Ising model on the rectangular lattice, with J₁, J₂, J₄, Y and h

The infinite rectangular lattice consists of the integer points (x, y), with metric R² = x² + 2y². Each site has a spin σ = ±1, and H = Σ J σᵢσⱼ + Σ Y σᵢσⱼσₖσₗ − Σ h σᵢ, counting each pair once, with couplings labelled by symmetry class. Y acts on every image of the rectangle (0,0), (1,0), (0,1), (1,1) (1 per site).

class | R² | example | pairs per site
1 | 1 | (0,0) to (1,0) | 1
2 | 2 | (0,0) to (0,1) | 1
4 | 4 | (0,0) to (2,0) | 1

Bound the ground-state energy per site, E₀, for (J₁, J₂, J₄, Y, h) = (3, −1, 2, −1, 6), (4, 2, 4, −1, 5), (−4, 1, 4, 1, 1), (5, 1, −1, 1, 11) and (3, −1, 1, 1, 1).

With spatial averages M = ⟨σ⟩, C = ⟨σᵢσⱼ⟩ and U = ⟨σᵢσⱼσₖσₗ⟩, the energy per site is E = J₁C₁ + J₂C₂ + J₄C₄ + YU − hM. An inequality that holds in every state of a small cluster can be averaged over all the cluster's symmetry images. That makes it a linear constraint on these moments in any configuration, periodic or not. Below, a, b, c, … are the values on a cluster's sites, in order, and brackets give the classes of their pairs. Each step adds a constraint that the last optimum violates, and minimizes E again. The steps were picked from a wider search, with the final certificate known.

For (3, −1, 2, −1, 6), E = −6M + 3C₁ − C₂ + 2C₄ − U. Term by term, E ≥ −13 at the moments (M, C₁, C₂, C₄, U) = (1, −1, 1, −1, 1).
On the pair a (0,0), b (1,0) [in class 1], L₁ = ⟨(1−a)(1−b)⟩ = 1 − 2M + C₁ ≥ 0. It was −2 at the last optimum; now linear programming gives E ≥ −7 at (1, 1, 1, −1, 1).
On (0,0), (2,0) [in class 4], L₂ = ⟨(1−a)(1−b)⟩ = 1 − 2M + C₄ ≥ 0. It was −2, but (0, −1, 1, −1, 1) still reaches −7.
On the straight row a (0,0), b (1,0), c (2,0) [ab, bc in class 1; ac in 4], ⟨(a+b+c)²⟩ = 3 + 4C₁ + 2C₄ ≥ 1, as the sum is odd, so L₃ = 1 + 2C₁ + C₄ ≥ 0. It was −2; now E ≥ −17/3 at (1/3, −1/3, 1, −1/3, 1).
The certificate is E + 17/3 = (5/3)L₁ + (4/3)L₂ + (2/3)L₃ + (1 − C₂) + (1 − U), in which no term is negative. From above, a search of periodic cells suggests σ = −1 only where x ≡ 0 mod 3 (3-site cell). Per cell 2 of 3, 0 of 3 and 2 of 3 pairs are antiparallel, which matches the optimum, so E₀ = −17/3.
Relative to the ordering energy (a uniformly random configuration’s energy minus this one’s), 17/3, the gap went 129%, 24%, 24%, 0, and dropping one constraint reopens it to 59% (L₁), 24% (L₂) or 24% (L₃). For general couplings the multipliers are (J₁ − 2J₄ + h)/3 on L₁, (4J₄ + h − 2J₁)/6 on L₂, (2J₁ + 2J₄ − h)/6 on L₃, −J₂ on (1 − C₂) and −Y on (1 − U). Varying h alone, the proof holds for 1 ≤ h ≤ 10. Above 10 the structure is beaten by σ = +1 everywhere, with moments (1, 1, 1, 1, 1).

For (4, 2, 4, −1, 5), E = −5M + 4C₁ + 2C₂ + 4C₄ − U. With L₁ to L₃, E ≥ −22/3 at (1/3, −1/3, −1, −1/3, 1).
On (0,0), (0,1) [in class 2], L₄ = ⟨(1−a)(1−b)⟩ = 1 − 2M + C₂ ≥ 0. It was −2/3; now E ≥ −7 at (0, 0, −1, −1, 1).
The certificate is E + 7 = 2L₂ + 2L₃ + (1/2)L₄ + (3/2)(1 + C₂) + (1 − U). Take σ = −1 only where x + 2y ≡ 0, 1 mod 4 (4-site cell). Per cell 2 of 4, 4 of 4 and 4 of 4 pairs are antiparallel, which matches the optimum, so E₀ = −7.
Relative to the ordering energy, 7, the gap went 4.8%, 0, and dropping one constraint reopens it to 7.1% (L₂), 57% (L₃) or 4.8% (L₄). The simpler choice of σ = −1 only where x − y ≡ 0 mod 3 (3-site cell) has moments (1/3, −1/3, −1/3, −1/3, −1/3), so the certificate's nonzero terms are 1 + C₂ = 2/3 and 1 − U = 4/3, and it lies (3/2)·(2/3) + 4/3 = 7/3 above the lower bound.

For (−4, 1, 4, 1, 1), E = −M − 4C₁ + C₂ + 4C₄ + U. With L₁ to L₄, E ≥ −10 at (0, 1, −1, −1, −1).
On the sites of L₃, (a−b+c)² ≥ 1 gives L₅ = 1 − 2C₁ + C₄ ≥ 0. It was −2; now E ≥ −6 at (0, 0, −1, −1, −1).
On the rectangle a (0,0), b (1,0), c (0,1), d (1,1), add these lines, whose means follow the arrows:
  ac + bd → 2C₂
  abcd → U
Over 2⁴ states the least sum is −1, so L₆ = 1 + 2C₂ + U ≥ 0. It was −2; now E ≥ −5 at (0, 0, 0, −1, −1).
The certificate is E + 5 = (1/2)L₂ + 2L₅ + (1/2)L₆ + (3/2)(1 + C₄) + (1/2)(1 + U). Take σ = −1 only where x − y ≡ 0, 1 mod 4 (4-site cell). Per cell 2 of 4, 2 of 4 and 4 of 4 pairs are antiparallel, which matches the optimum, so E₀ = −5.
Relative to the ordering energy, 5, the gap went 100%, 20%, 0, and dropping one constraint reopens it to 10% (L₂), 80% (L₅) or 20% (L₆). For general couplings the multipliers are h/2 on L₂, −J₁/2 on L₅, J₂/2 on L₆, (J₁ + 2J₄ − h)/2 on (1 + C₄) and (2Y − J₂)/2 on (1 + U). Varying h alone, the proof holds for 0 ≤ h ≤ 4.

For (5, 1, −1, 1, 11), E = −11M + 5C₁ + C₂ − C₄ + U. With L₁ to L₆, E ≥ −15/2 at (1/2, 0, 0, 1, −1).
The certificate is E + 15/2 = 5L₁ + (1/2)L₄ + (1/4)L₆ + (1 − C₄) + (3/4)(1 + U). Take σ = −1 only where 2x + y ≡ 0 mod 4 (4-site cell). Per cell 2 of 4, 2 of 4 and 0 of 4 pairs are antiparallel, which matches the optimum, so E₀ = −15/2.
Relative to the ordering energy, 15/2, dropping one constraint reopens the gap to 127% (L₁), 6.7% (L₄) or 6.7% (L₆). As M = 1/2 − (1/2)L₄ + (1/4)L₆ − (1/4)(1 + U), any configuration within ε of E₀ has 1/2 − ε ≤ M ≤ 1/2 + ε.

For (3, −1, 1, 1, 1), E = −M + 3C₁ − C₂ + C₄ + U. With L₁ to L₆, E ≥ −4 at (0, −1, 1, 1, −1).
On the sites of L₆, add:
  −(ac + bd) → −2C₂
  abcd → U
Over 2⁴ states the least sum is −1, so L₇ = 1 − 2C₂ + U ≥ 0. It was −2; now E ≥ −3 at (0, −1, 0, 1, −1).
On the sites of L₆, add:
  ab + cd → 2C₁
  abcd → U
Over 2⁴ states the least sum is −1, so L₈ = 1 + 2C₁ + U ≥ 0. It was −2; now E ≥ −7/3 at (1/3, −1/3, 1/3, −1/3, −1/3).
On a (0,0), b (1,0), c (2,0), d (0,1), e (1,1), add:
  −(a + b + c + e) → −4M
  2ab + bc + de → 4C₁
  −ad → −C₂
  ac → C₄
  ce − bd → 0, in a further class 3, with R² = 3
  abde → U
Over 2⁵ states the least sum is −3, so L₉ = 3 − 4M + 4C₁ − C₂ + C₄ + U ≥ 0. It was −2/3; now E ≥ −11/5 at (1/5, −1/5, 1/5, −3/5, −3/5).
On a (−3,0), b (−2,0), c (−1,0), d (0,0), e (1,0), f (2,0), g (3,0), k (4,0), l (5,0), m (−3,1), o (−2,1), p (−1,1), r (0,1), s (1,1), t (2,1), u (3,1), v (4,1), w (5,1), add:
  −(a + l + m + w) − 2(b + c + d + e + f + g + k + o + p + r + s + t + u + v) → −32M
  3(bc + cd + de + ef + fg + gk + op + pr + rs + st + tu + uv) + 2(ab + kl + mo + vw) → 44C₁
  −(am + bo + kv + lw) − 2(cp + dr + es + ft + gu) → −14C₂
  ac + bd + ce + df + eg + fk + gl + mp + or + ps + rt + su + tv + uw → 14C₄
  2(bcop + cdpr + ders + efst + fgtu + gkuv) + abmo + klvw → 14U
Over 2¹⁸ states the least sum is −30, so L₁₀ = 15 − 16M + 22C₁ − 7C₂ + 7C₄ + 7U ≥ 0. It was −12/5; now E ≥ −35/17 at (1/17, −1/17, 1/17, −15/17, −15/17).
On the sites of L₁₀, add:
  −(a + b + k + l + m + o + v + w) − 2(c + d + e + f + g + p + r + s + t + u) → −28M
  3(cd + de + ef + fg + pr + rs + st + tu) + 2(bc + gk + op + uv) + ab + kl + mo + vw → 36C₁
  −(bo + kv) − 2(cp + dr + es + ft + gu) → −12C₂
  ac + bd + ce + df + eg + fk + gl + mp + or + ps + rt + su + tv + uw → 14C₄
  2(cdpr + ders + efst + fgtu) + abmo + bcop + gkuv + klvw → 12U
Over 2¹⁸ states the least sum is −26, so L₁₁ = 13 − 14M + 18C₁ − 6C₂ + 7C₄ + 6U ≥ 0. It was −12/17; now E ≥ −47/23 at (1/23, −7/23, 7/23, −9/23, −9/23).
The certificate is E + 47/23 = (25/46)L₃ + (13/46)L₇ + (13/46)L₈ + (1/23)L₁₀ + (1/46)L₁₁. Take σ = −1 only where x ≡ 0 mod 2 (2-site cell). Per cell 2 of 2, 0 of 2 and 0 of 2 pairs are antiparallel, and the moments are (0, −1, 1, 1, 1), so −47/23 ≤ E₀ ≤ −2. The gap, (1/46)·2 = 1/23, comes from L₁₁ = 2. The search did not close it.
Relative to the ordering energy, 2, the gap went 100%, 50%, 17%, 10%, 2.9%, 2.2%, and dropping one constraint widens it to 56% (L₃), 29% (L₇), 28% (L₈), 4.5% (L₁₀) or 2.9% (L₁₁). The simpler choice of σ = +1 everywhere has moments (1, 1, 1, 1, 1), so the certificate's nonzero terms are L₃ = 4, L₈ = 4, L₁₀ = 28 and L₁₁ = 24, and it lies (25/46)·4 + (13/46)·4 + (1/23)·28 + (1/46)·24 = 116/23 above the lower bound.

The searches whose results were kept took 3 s.